A bulk donor with Rashba coupling, in a Zeeman field

In effective atomic units, H = ½p² + 0.2(σ_xp_y − σ_yp_x) − 0.2σ_z − 1/r, with Pauli matrices σ. Enclose E, the lowest level with J_z = L_z + σ_z/2 = −3/2 and odd parity in z, in the 3D continuum.

Bounds, including intermediate ones, are rounded outwards (lower ones down, upper ones up). Gaps and percentages come from the printed numbers.

Without the attraction, H₀ has the lowest band ½p² − √((0.2p_y)² + (0.2p_x)² + 0.2²). At its minimum the spin lies along the field, and the energy is E₀ = −0.2.

Absorbing the coupling into a matrix gauge field costs at most (0.04 + 0.04)/2, so the diamagnetic inequality in z > 0 gives E ≥ −0.125 − 0.04 − 0.2 = −0.365. Giving 0.405p² to the attraction puts its lowest level in this sector, n = 3, at −(1/18)/0.81. Then the band of H₀ − 0.405p² starts at −0.2²/0.38 − 0.19·0.2²/0.08 ≥ −0.20027. Together, E ≥ −0.26886. From above, the trial function r² e^(−λr) with nℓ, m, spin = 3d, −1, ↓ has ⟨H⟩ = 0.5λ² − (1/3)λ + 0.2, and λ = 0.33 gives E ≤ 0.14445.

To prove E ≥ ε, show that H − ε has no negative eigenvalue. For a share t of the kinetic energy, write H − ε = [t(p² + λ²)/2 − 1/r] + W. The bracket is diagonal in the Sturmians, which are Coulomb functions with the common exponent λ and ⟨1/r⟩ = 1. Its entries are tλn − 1, with n = radial nodes + ℓ + 1, so only the first few are negative. If W ≥ 0, then W ≥ WP(PWP)⁻¹PW for any projector P (Aronszajn), and with P on a few Sturmians that leaves a finite matrix. For one function φ, with w = ⟨s, Wφ⟩ on each Sturmian s, the determinant changes sign, so that one negative eigenvalue is lifted, if ⟨φ, Wφ⟩ + Σw²/(tλn − 1) < 0. Sturmians left out of a table have w = 0.

Take t = 0.75, λ = 0.35 and ε = −0.246. Then the band of H₀ − 0.375p² starts at −0.2. That is at least ε + tλ²/2 = −0.2000625, so W ≥ 0. For the single Sturmian φ with nℓ, m, spin = 3d, −1, ↓,
  Wφ = [0.2625/r + 0.18475 + 0.2(σ_xp_y − σ_yp_x) − 0.2σ_z]φ.
The table has each operator's element between s and φ at λ = 1. By scaling, w is their sum with the weights 0.18475/0.35 ≈ 0.52786, 0.2 and −0.2/0.35 ≈ −0.57143, plus 0.2625 for s = φ.
s (nℓ, m, spin) | overlap | σ_xp_y − σ_yp_x | σ_z | w | tλn − 1 | w²/(tλn − 1)
3d, −1, ↓ | 3 | 0 | −3 | 3.560 | −0.2125 | −59.64
4d, −1, ↓ | −√6/2 | 0 | √6/2 | −1.346 | 0.05 | 36.23
4f, −2, ↑ | 0 | −√6 | 0 | −0.4899 | 0.05 | 4.800
The last column and ⟨φ, Wφ⟩ = 3.560 add up to −15 < 0. That lifts the bracket's only negative entry, so E ≥ −0.246.

Now P takes all Sturmians with n ≤ N. The upper bound is Rayleigh–Ritz's in the same shells, with its own λ, and both are checked in interval arithmetic.
N | functions | λ | t | lower | upper | gap/binding | seconds, given λ
3 | 1 | 0.35 | 0.75 | −0.246 | 0.15 | 11 | 0.009
4 | 3 | 0.3 | 0.827 | −0.2395 | −0.23539 | 0.11 | 0.01
5 | 6 | 0.3 | 0.805 | −0.23649 | −0.23620 | 0.0080 | 0.01
7 | 15 | 0.3 | 0.8 | −0.2363417 | −0.2363357 | 1.7e-4 | 0.009
9 | 28 | 0.4 | 0.45 | −0.236337882 | −0.236337769 | 3.1e-6 | 0.01
12 | 55 | 0.4 | 0.45 | −0.236337834343 | −0.236337834302 | 1.1e-9 | 0.01
The binding energy obeys 0.036337834302 ≤ E₀ − E ≤ 0.036337834343, and relative gaps use its lower end. The earlier lower bounds fall short of the best upper one by 354% (diamagnetic inequality), 89% (shared kinetic energy) and 27% (one-function projection).

Perturbation theory from −1/18 adds 0.2 at first order, and −0.08 (ℓ = 3) at second order. Its total, 0.064, is above the best upper bound by 827% of the binding energy.

Keeping only the lowest angular momenta, at N = 7 and the same λ, with t searched afresh:
max ℓ | its weight in ψ at N = 12 (uncertified) | lower | upper
2 | 0.0130 | −0.243 | 0.15
3 | 0.9814 | −0.2395 | −0.23551
4 | 0.0022 | −0.236355 | −0.23623
5 | 0.0034 | −0.236350 | −0.2363321

The best Ritz function's moments (uncertified), with the first trial's in brackets, are ⟨1/r⟩ ≈ 0.0730 (0.110), ⟨r⟩ ≈ 15.5 (10.6), ⟨σ_xp_y − σ_yp_x⟩ ≈ −0.0589 (0) and ⟨σ_z⟩ ≈ 0.970 (−1.00).

Other levels, bounded the same way:
sector | level | lower | upper | level − E ≥ | ≤
J_z = 1/2, even in z | 1 | −0.723003 | −0.722998 | −0.486666 | −0.486660
J_z = −1/2, even in z | 1 | −0.417764 | −0.417763 | −0.181427 | −0.181425
J_z = 3/2, even in z | 1 | −0.341078 | −0.341077 | −0.104741 | −0.104739

Varying a factor on the coupling, which leaves E₀ the same:
factor | binding at least | at most
0.3 | 0.031648 | 0.031649
0.7 | 0.033552 | 0.033553
1 | 0.036337 | 0.036338
1.4 | 0.042902 | 0.042903